Closing an energy window from both sides: the valence electrons of CaC at 2.24 Å

CaC, with its nuclei 2.24 Å apart along z. We keep 6 electrons in 8 delocalized ROHF/def2-SVP orbitals of the quintet, named by their main parts, and freeze the other 20. Filled in the mean field: 1 = σ(Ca–C). Half filled: 2 = s(Ca) − pz(C), 3 = px(C), 4 = py(C), 5 = s(Ca) + pz(C). Empty: 6 = px(Ca), 7 = py(Ca), 8 = σ*(Ca–C).

H = Σ h_pq E_pq + ½ Σ (pq|rs)(E_pq E_rs − δ_qr E_ps), where E_pq = a_p†a_q + b_p†b_q, and a and b annihilate up and down electrons. Our bounds are for this finite model, defined by these rounded integrals, with h_pq = h_qp, (pq|rs) = (qp|rs) = (rs|pq) and all others zero. Repulsion integrals under 10 were replaced by their mean field. All energies are in millihartree.
h11 = −2693, h22 = −1529, h33 = −2257, h44 = −2257, h55 = −1802, h66 = −1095, h77 = −1095, h88 = −1241, h12 = 106, h15 = 66, h18 = 280, h25 = 647, h28 = −121, h36 = 218, h47 = 218, h58 = −142
(11|11) = 548, (11|22) = 291, (11|33) = 495, (11|44) = 495, (11|55) = 375, (11|66) = 215, (11|77) = 215, (11|88) = 279, (22|22) = 248, (22|33) = 277, (22|44) = 277, (22|55) = 269, (22|66) = 211, (22|77) = 211, (22|88) = 220, (33|33) = 495, (33|44) = 447, (33|55) = 347, (33|66) = 210, (33|77) = 201, (33|88) = 261, (44|44) = 495, (44|55) = 347, (44|66) = 201, (44|77) = 210, (44|88) = 261, (55|55) = 318, (55|66) = 205, (55|77) = 205, (55|88) = 232, (66|66) = 241, (66|77) = 213, (66|88) = 212, (77|77) = 241, (77|88) = 212, (88|88) = 230
(12|12) = 36, (13|13) = 97, (14|14) = 97, (15|15) = 60, (18|18) = 31, (23|23) = 13, (24|24) = 13, (25|25) = 116, (26|26) = 32, (27|27) = 32, (28|28) = 22, (34|34) = 24, (35|35) = 17, (36|36) = 21, (38|38) = 14, (45|45) = 17, (47|47) = 21, (48|48) = 14, (56|56) = 17, (57|57) = 17, (58|58) = 17, (67|67) = 14, (68|68) = 21, (78|78) = 21
(11|12) = −10, (11|15) = −47, (11|18) = −82, (11|25) = −162, (11|28) = 25, (11|36) = −63, (11|47) = −63, (11|58) = 38, (22|12) = −15, (22|18) = −25, (22|25) = −52, (22|36) = −20, (22|47) = −20, (33|12) = −29, (33|15) = −13, (33|18) = −66, (33|25) = −150, (33|28) = 27, (33|36) = −64, (33|47) = −56, (33|58) = 29, (44|12) = −29, (44|15) = −13, (44|18) = −66, (44|25) = −150, (44|28) = 27, (44|36) = −56, (44|47) = −64, (44|58) = 29, (55|12) = −23, (55|18) = −46, (55|25) = −105, (55|36) = −37, (55|47) = −37, (55|58) = 12, (66|12) = 12, (66|15) = −16, (77|12) = 12, (77|15) = −16, (88|12) = 10, (88|15) = −23, (88|18) = −16, (88|25) = −27
(12|15) = −42, (12|25) = 35, (12|36) = 13, (12|47) = 13, (13|16) = −17, (13|23) = −13, (13|26) = 17, (13|68) = 22, (14|17) = −17, (14|24) = −13, (14|27) = 17, (14|78) = 22, (15|18) = 11, (15|25) = −15, (15|58) = −11, (18|25) = 33, (18|36) = 21, (18|47) = 21, (23|35) = −14, (24|45) = −14, (25|28) = −20, (25|36) = 34, (25|47) = 34, (25|58) = −23, (26|56) = 20, (26|68) = 13, (27|57) = 20, (27|78) = 13, (28|58) = 10, (36|47) = 16

We want a narrow window on the energy E of the lowest quintet. Is the lower bound or the trial state more at fault? The variational 2-RDM (two-electron reduced density matrix) lower bound, or bootstrap, is a semidefinite program. Its unknowns are the one- and two-body moments (expectation values), and it minimizes ⟨H⟩ under conditions that the true state meets. The moments that it finds, the minimizer, need not be those of any state. They can be taken real, and averaged over spin rotations and the changes of orbitals' signs that leave H unchanged. For an open shell, averaging over rotations makes the program smaller but the bound weaker. We start with the sum rules ⟨N⟩ = 6, ⟨E_pq N⟩ = 6⟨E_pq⟩ and ⟨S²⟩ = 6, and with ⟨O†O⟩ ≥ 0 for every O that removes two electrons (the P condition), adds two (Q) or moves one (G). At each step we try further conditions, going on to larger ones, up to a limit, if none gains much. We shortlist them by their results, and from that list keep the cheapest that gains at least nine tenths as much as the best. We then try some larger trial states, and take the smallest that would gain more than that condition did. As if full CI were out of reach, we allow at most 357 coefficients.

For orbital 1, say, α1 = a1†a1, β1 = b1†b1, α1′ = 1 − α1, n1 = E11, m1 = 2 − n1, q1 = n1 − 1, S1 is its spin, and z1, s1 and d1 project on zero, single and double occupation. A configuration lists the number of electrons in each orbital. The upper bound comes from a cheap configuration-interaction (CI) trial state, here CI in the configurations 21111000, 11011101, 11101011, 01111002, 10211100, 10121010 and 21001110, at −7900.685. Its main configurations, with their weights rounded down, are 21111000 99.5%, 10211100 0.10%, 10121010 0.10%, 11011101 0.07%, 11101011 0.07%, 21001110 0.04%. We start from the minimizer's likeliest configuration, and add others, now and later, in order of their gains in perturbation theory. Numbers are computed in floating point unless they are called proved. Proved bounds are rounded outwards. Unproved energies and gains can be off by 1 in their last digit, as we round them so that they add up. Working uses the printed numbers, an expectation value given without working uses the unrounded moments, and a 0 may be a small number rounded.

Step 1. P, Q and G give −7910.940, which leaves a gap of 10.255. We show a few of the moments, rounded, in units of 10⁻⁴. We mostly pick ones that differ a lot from the trial state's, or that a test below depends on.
moment | meaning | trial state | minimizer
m1 | holes in σ(Ca–C) | 44 | 294
n6 | electrons in px(Ca) | 22 | 180
q4 | excess electrons in py(C) | −1 | −80
m1q2 | holes in σ(Ca–C) times excess electrons in orbital 2 | −21 | −153
m1q3 | holes in σ(Ca–C) times excess electrons in px(C) | 3 | 78
E81 | an electron from σ(Ca–C) to σ*(Ca–C) | 0 | 20
E41² | a pair from σ(Ca–C) to py(C) | 0 | −112
Against the trial state, the minimizer changes the terms of H that move no electrons by +18.78. Among the others, it saves most on moving an electron from σ(Ca–C) to σ*(Ca–C) (−3.16), then an electron from orbital 2 to orbital 5 (−2.86), then two electrons from σ(Ca–C) and px(C) to px(Ca) and σ*(Ca–C) (−1.91).

Erdahl's T1 condition is ⟨O†O + OO†⟩ ≥ 0 for any sum O of products of three annihilators. The three-body terms cancel. T2 is like T1, but for products of a creator followed by two annihilators. The negative eigenvalues of the whole T1 matrix, over spin orbitals, add up to −1644 in those units, with most weight on products of the orbitals 134 (9%), 133 (8%), 144 (8%) and 135 (4%). Those of T2 add up to −7861, led by 1†12 (2%), 2†13 (2%), 2†14 (2%) and 1†22 (2%).

To find the numbered tests, we scan thousands of simple inequalities at the minimizer, and pick a few that it breaks, favouring short ones with a large estimated gain.

(1) X = m1 + q2 − q3 − q4 takes integer values, so X² ≥ X.
⟨X⟩ = ⟨m1 + q2 − q3 − q4⟩ = 294 + (−11) − (−80) − (−80) = 443
⟨X²⟩ = ⟨3 + m1 + 2 z1 − s2 − s3 − s4 + 2 m1q2 − 2 m1q3 − 2 m1q4 − 2 q2q3 − 2 q2q4 + 2 q3q4⟩ = 30000 + 294 + 2(106) − 9918 − 9914 − 9914 + 2(−153) − 2(78) − 2(78) − 2(−24) − 2(−24) + 2(6) = 250
⟨½X(X − 1)⟩ = ½(250) − ½(443) = −96.5, which is impossible. The trial state gives 44. Mixing in 96.5/140.5 ≈ 69% of the trial state would repair it, so alone it can close at most that much of the gap.

(2) An orbital that is empty or doubly occupied acts as a spin ½ (Anderson's pseudospin), which adding a pair flips. W = ¼[(n1 − 1)(n4 − 1) + (E14² + E41²)] is a product of the pseudospins of σ(Ca–C) and py(C). It is ¼ or −¾ if neither is singly occupied, and otherwise 0. So W ≥ −¾(1 − s4).
⟨¾(1 − s4) + W⟩ = ⟨¾ + ¼ q4 − ¾ s4 − ¼ m1q4 + ½ E41²⟩ = 7500 + ¼(−80) − ¾(9914) − ¼(78) + ½(−112) = −31, which is impossible. The trial state gives 15.5. So alone it can close at most 31/46.5 ≈ 67% of the gap.

Braces limit O to some orbitals. Three sets in braces give the orbitals for each of O's three factors. Doublet or quartet limits O to that spin. We can ask that a few orbitals have a positive reduced density matrix, with only the electron numbers and spins that the other orbitals can complete. Its higher moments are new unknowns, shared with any other condition on those orbitals.
A condition's cost is its number of Lagrange multipliers: one for an equation or inequality, and r(r + 1)/2 for each spin block with r rows, which makes 6304 for P, Q and G. Its least eigenvalue is that of its matrix at the current minimizer, in the moments' units, with a row for each distinct product of operators. Its gain is the rise in the bound when we add it and solve again. A density matrix has a row for each allowed state. Higher moments are chosen to make the least eigenvalue as large as possible, even where kept conditions share them.
To search for good orbitals for a type of condition, we estimate the gains of many choices, solve with up to three of the most promising, and list the best. Other candidates may just take the orbitals of a numbered test. In all we solve with 9 conditions, and list 7.
condition | cost | least eigenvalue | gain
(2) alone | 1 | – | 0.087
(1) alone | 1 | – | 0.156
T1 on {1,3,4,8} | 220 | −43 | 0.584
quartet T2 on {1,2,5,8} | 300 | −24 | 0.253
density matrices of {1,2,4}, {1,2,5}, {1,5,8} and {3,4,6} | 308 | −7.4 | 1.749
density matrix of {1,2,3,4} | 437 | −2.1 | 1.230
doublet T1 on {4}{1,3,4,6,7,8}{1,2,3,4,5,6,7} | 1326 | −70 | 1.282
We keep the density matrices of {1,2,4}, {1,2,5}, {1,5,8} and {3,4,6}, and the gap falls to 8.506.

We can also lower the upper bound. The trial state has 15 coefficients, one for each spin-adapted configuration, and we try some with more.
trial state | coefficients | fall in energy
CISD (up to two electrons moved from 21111000) | 188 | 2.823
multireference CISD (up to two electrons moved from 21111000 or 10211100) | 254 | 2.841
multireference CISD (up to two electrons moved from 21111000, 10211100 or 10121010) | 277 | 2.854
CI with at most four singly occupied orbitals | 280 | 0.424
We move to CISD (up to two electrons moved from 21111000), at −7903.508, and the gap falls to 5.683.

Step 2.
moment | meaning | trial state | minimizer
m1 | holes in σ(Ca–C) | 97 | 236
n7 | electrons in py(Ca) | 55 | 161
q3n7 | excess electrons in px(C) times electrons in py(Ca) | −7 | 41
E52 | an electron from orbital 2 to orbital 5 | −5 | −58
E63E74 | electrons from px(C) to px(Ca) and from py(C) to py(Ca) | −254 | −617

The negative eigenvalues of T1 add up to −1047, led by 133 (8%), 134 (8%), 144 (6%) and 145 (4%). Those of T2 add up to −4512, led by 1†12 (2%), 7†34 (2%), 7†33 (2%) and 6†33 (2%).

(3) This tests the amplitude for moving two electrons from px(C) and py(C) to px(Ca) and py(Ca) with the T2 operators u = b7†a3b3, v = b4†a3b6 and w = b4†b3a6, writing (u,v) for ⟨u†v + vu†⟩.
(u,u) = ⟨α3β3β7′ + α3′β3′β7⟩ = ⟨½ + ½ q3 − ½ s3 − ½ q3n7⟩ = 5000 + ½(−64) − ½(9930) − ½(41) = −17.5, which is already impossible
(v,v) = ⟨α3β4′β6 + α3′β4β6′⟩ = ⟨¼ − ¼ q3 + ¼ q4 − ¼ q3q4 + ¼ q3n6 − ¼ q4n6 + ⅓ S3·S4 − ⅓ S3·S6 − ⅓ S4·S6⟩ = 2500 − ¼(−64) + ¼(−33) − ¼(−8) + ¼(−60) − ¼(11) + ⅓(2466) − ⅓(−23) − ⅓(10) ≈ 3318
(w,w) = ⟨β3β4′α6 + β3′β4α6′⟩ = ⟨¼ − ¼ q3 + ¼ q4 − ¼ q3q4 + ¼ q3n6 − ¼ q4n6 − ⅓ S3·S4 − ⅓ S3·S6 + ⅓ S4·S6⟩ = 2500 − ¼(−64) + ¼(−33) − ¼(−8) + ¼(−60) − ¼(11) − ⅓(2466) − ⅓(−23) + ⅓(10) = 1681
(u,v) = ⟨−b6†b7†b4b3⟩ = ⟨−⅙ E63E74 + ⅙ E73E64⟩ = −⅙(−617) + ⅙(615) ≈ 205
(u,w) = ⟨a6†b7†b4a3⟩ = ⟨⅓ E63E74 + ⅙ E73E64⟩ = ⅓(−617) + ⅙(615) ≈ −103
(v,w) = ⟨−a3†b6†b3a6⟩ = ⟨⅔ S3·S6⟩ = ⅔(−23) ≈ −15.3
For O = 17u − v + w, (O,O) = 289(−17.5) + 3318 + 1681 − 34(205) + 34(−103) − 2(−15.3) ≈ −10500, which is impossible. The trial state gives 5869.

(4) W = ¼[(n3 − 1)(n7 − 1) − (E37² + E73²)] is a product of the pseudospins of px(C) and py(Ca). It is ¼ or −¾ if neither is singly occupied, and otherwise 0. So W ≤ ¼(1 − s3).
⟨¼(1 − s3) − W⟩ = ⟨¼ + ¼ q3 − ¼ s3 − ¼ q3n7 + ½ E73²⟩ = 2500 + ¼(−64) − ¼(9930) − ¼(41) + ½(−1) = −9.25, which is impossible. The trial state gives 9.

We solve with 10 conditions, and list 7.
condition | cost | least eigenvalue | gain
(3) with any coefficients | 6 | −36 | 0.109
density matrix of {3,7} | 14 | −8.0 | 0.043
T1 on {1,2,3,6} | 220 | −33 | 0.226
density matrices of {1,2,3}, {1,2,8} and {3,4,7} | 231 | −2.9 | 0.650
quartet T2 on {1,2,3,5,8} | 1275 | −3.3 | 0.015
doublet T1 on {4}{1,3,4,6,7,8}{1,2,3,4,5,6,7} | 1326 | −33 | 0.687
doublet T1 on {1,7}{2,3,4,5}{1,2,3,4,8} | 1711 | −46 | 1.011
We keep doublet T1 on {1,7}{2,3,4,5}{1,2,3,4,8}, and the gap falls to 4.672.

trial state | coefficients | fall in energy
the same CI with 11001111, 01011102 and 01101012 added | 195 | 0.100
the same CI with 11001111, 01011102, 01101012, 12001110, 02011101, 02101011, 01201110 and 01021110 added | 200 | 0.158
multireference CISD (up to two electrons moved from 21111000 or 21011100) | 245 | 0.135
multireference CISD (up to two electrons moved from 21111000, 21011100 or 21101010) | 291 | 0.189
The condition gained more, so the trial state stays.

Step 3.
moment | meaning | trial state | minimizer
m1 | holes in σ(Ca–C) | 97 | 212
n6 | electrons in px(Ca) | 55 | 156
q3n7 | excess electrons in px(C) times electrons in py(Ca) | −7 | 30
S5·S6 | spin correlation of orbital 5 and px(Ca) | 13 | 31
E52 | an electron from orbital 2 to orbital 5 | −5 | −41
Against the trial state, the minimizer changes the terms of H that move no electrons by +9.63. Among the others, it saves most on moving an electron from orbital 2 to orbital 5 (−2.25), then two electrons from σ(Ca–C) and px(C) to px(Ca) and σ*(Ca–C) (−1.25), then an electron from σ(Ca–C) to σ*(Ca–C) (−1.24).

The negative eigenvalues of T1 add up to −634, led by 133 (11%), 336 (7%), 134 (6%) and 135 (5%). Those of T2 add up to −3096, led by 6†33 (2%), 1†12 (2%), 3†36 (2%) and 7†33 (2%).

(5) X = n7 − q3 takes integer values, so X² ≥ X.
⟨X⟩ = ⟨n7 − q3⟩ = 122 − (−46) = 168
⟨X²⟩ = ⟨1 + n7 − s3 + 2 d7 − 2 q3n7⟩ = 10000 + 122 − 9932 + 2(0) − 2(30) = 130
⟨½X(X − 1)⟩ = ½(130) − ½(168) = −19, which is impossible. The trial state gives 21.4.

(6) Let T = S1 + S5 + S8, the spin of σ(Ca–C), orbital 5 and σ*(Ca–C), and R = S − T. They must couple to spin 2, so T·S = ½(S² + T² − R²) is 0 if T² = 0, and otherwise has these ranges: T² = ¾, −1 to 3/2; T² = 2, −2 to 3; T² = 15/4, −3 to 9/2. So 3 + 6 T² − 5 T·S ≥ 0.
⟨T²⟩ = ⟨¾ s1 + ¾ s5 + ¾ s8 + 2 S1·S5 + 2 S1·S8 + 2 S5·S8⟩ = ¾(123) + ¾(9938) + ¾(73) + 2(6) + 2(−27) + 2(−10) = 7538.5
⟨T·R⟩ = ⟨S1·S2 + S1·S3 + S1·S4 + S1·S6 + S1·S7 + S2·S5 + S3·S5 + S4·S5 + S5·S6 + S5·S7 + S2·S8 + S3·S8 + S4·S8 + S6·S8 + S7·S8⟩ = 5 + 21 + 20 + 14 + 12 + 2464 + 2471 + 2469 + 31 + 24 + 12 + 10 + 14 + 7 + 2 = 7576
With T·S = T² + T·R, ⟨3 + 6 T² − 5 T·S⟩ = ⟨3 + T² − 5 T·R⟩ = 30000 + 7538.5 − 5(7576) = −341.5, which is impossible. The trial state gives 1.6.

We solve with 11 conditions, and list 8.
condition | cost | least eigenvalue | gain
(6) alone | 1 | – | 0.369
density matrix of {3,7} | 14 | −4.0 | 0.012
(6) for every choice of orbitals | 56 | – | 0.369
(5) for every choice of orbitals | 56 | – | 0.011
quartet T2 on {1,2,5,8} | 300 | −0.14 | 0.000
T1 on {1,2,3,6,8} | 875 | −45 | 0.635
doublet T1 on {4}{1,3,4,6,7,8}{1,2,3,4,5,6,7} | 1326 | −13 | 0.160
doublet T1 on {1,3,8}{1,6,7}{1,2,3,4,8} | 1711 | −41 | 0.775
We keep doublet T1 on {1,3,8}{1,6,7}{1,2,3,4,8}, and the gap falls to 3.897.

trial state | coefficients | fall in energy
the same CI with 11001111, 01011102 and 01101012 added | 195 | 0.100
the same CI with 11001111, 01011102, 01101012, 12001110, 02011101, 02101011, 01201110 and 01021110 added | 200 | 0.158
multireference CISD (up to two electrons moved from 21111000 or 21011100) | 245 | 0.135
multireference CISD (up to two electrons moved from 21111000, 21011100 or 21101010) | 291 | 0.189
The condition gained more, so the trial state stays.

Step 4.
moment | meaning | trial state | minimizer
m1 | holes in σ(Ca–C) | 97 | 199
n6 | electrons in px(Ca) | 55 | 136
n7 | electrons in py(Ca) | 55 | 118
E52 | an electron from orbital 2 to orbital 5 | −5 | −34
E31E62 | electrons from σ(Ca–C) to px(C) and from orbital 2 to px(Ca) | −323 | −661

The negative eigenvalues of T1 add up to −453, led by 122 (6%), 135 (5%), 345 (4%) and 334 (4%). Those of T2 add up to −2443, led by 3†12 (2%), 2†34 (2%), 1†12 (2%) and 1†13 (1%).

We solve with 8 conditions, and list 5.
condition | cost | least eigenvalue | gain
doublet T1 on {2,3}{1,5,6}{1,2,3,5,8} | 820 | −16 | 0.199
T1 on {1,2,3,6,8} | 875 | −16 | 0.128
T1 on {1,3}{1,2,8}{2,3,5,6,8} | 925 | −16 | 0.220
T1 on {1,2,3,5,6,8} | 2695 | −22 | 0.476
quartet T2 on {1,2,5,6,8}†{1,3,5,6,8}{2,3,5,6,8} | 2850 | −1.4 | 0.002
We keep T1 on {1,2,3,5,6,8}, and the gap falls to 3.421.

trial state | coefficients | fall in energy
the same CI with 11001111, 01011102 and 01101012 added | 195 | 0.100
the same CI with 11001111, 01011102, 01101012, 12001110, 02011101, 02101011, 01201110 and 01021110 added | 200 | 0.158
multireference CISD (up to two electrons moved from 21111000 or 21011100) | 245 | 0.135
multireference CISD (up to two electrons moved from 21111000, 21011100 or 21101010) | 291 | 0.189
The condition gained more, so the trial state stays.

Step 5.
moment | meaning | trial state | minimizer
m1 | holes in σ(Ca–C) | 97 | 188
n6 | electrons in px(Ca) | 55 | 118
n7 | electrons in py(Ca) | 55 | 119
E52 | an electron from orbital 2 to orbital 5 | −5 | −24
E41E72 | electrons from σ(Ca–C) to py(C) and from orbital 2 to py(Ca) | −323 | −654
Against the trial state, the minimizer changes the terms of H that move no electrons by +7.07. Among the others, it saves most on moving an electron from orbital 2 to orbital 5 (−1.56), then two electrons from σ(Ca–C) and orbital 2 to py(C) and py(Ca) (−1.13), then two electrons from px(C) and py(C) to px(Ca) and py(Ca) (−0.96).

The negative eigenvalues of T1 add up to −214, led by 122 (7%), 344 (6%), 234 (5%) and 118 (5%). Those of T2 add up to −1561, led by 2†34 (2%), 1†12 (2%), 3†12 (2%) and 4†12 (2%).

We solve with 7 conditions, and list 4.
condition | cost | least eigenvalue | gain
T1 on {1,3}{1,2,8}{2,3,5,6,8} | 925 | 1.1 | 0.000
T1 on {1,8}{1,4,7,8}{2,4,5,7,8} | 1008 | −6.2 | 0.066
T1 on {1,2,4,5,7,8} | 2695 | −10 | 0.179
doublet T1 on {1,3,4}{1,2,3,4,6,7}{1,2,3,6,7,8} | 4005 | −14 | 0.347
The last addition has cut the gain of T1 on {1,3}{1,2,8}{2,3,5,6,8} from 0.220 to 0.000. We keep doublet T1 on {1,3,4}{1,2,3,4,6,7}{1,2,3,6,7,8}, and the gap falls to 3.074.

trial state | coefficients | fall in energy
the same CI with 11001111, 01011102 and 01101012 added | 195 | 0.100
the same CI with 11001111, 01011102, 01101012, 12001110, 02011101, 02101011, 01201110 and 01021110 added | 200 | 0.158
multireference CISD (up to two electrons moved from 21111000 or 21011100) | 245 | 0.135
multireference CISD (up to two electrons moved from 21111000, 21011100 or 21101010) | 291 | 0.189
The condition gained more, so the trial state stays.

We stop here, at our limit of five steps.

T2′ extends T2 by letting each of its two squares add its own single annihilators, on any of the same orbitals, to O.
These five additions cost 10430. Leaving out each addition in turn would lose 0.564, 0.227, 0.020, 0.347 and 0.347. For comparison, with the last trial state, P, Q and G would leave 3.115 with all of T1 at a cost of 15792, or 0.703 with all of T2′ at a cost of 164856.

For the member of the multiplet with Sz = S, which S₊ annihilates, instead of the average over rotations, P, Q and G alone would cost 18200 and leave an energy gap of 0.343.

For the conditions that we kept, the Lagrange multipliers write H as a constant plus terms with nonnegative expectation values (a sum-of-squares certificate, too long to print). Rounding them and the trial state, checking in exact arithmetic and rounding the result outwards proves −7906.583 ≤ E ≤ −7903.508.
Evaluating the certificate in the trial state shows where the remaining gap is, rounded so as to add up: 0.146 in P, 0.157 in Q, 1.347 in G, 0.194 in the density matrices of {1,2,4}, {1,2,5}, {1,5,8} and {3,4,6}, 0.131 in doublet T1 on {1,7}{2,3,4,5}{1,2,3,4,8}, 0.065 in doublet T1 on {1,3,8}{1,6,7}{1,2,3,4,8}, 0.293 in T1 on {1,2,3,5,6,8} and 0.741 in doublet T1 on {1,3,4}{1,2,3,4,6,7}{1,2,3,6,7,8}. Full CI, which is affordable here, gives −7903.714, so 0.206 of the gap is the trial state's own error.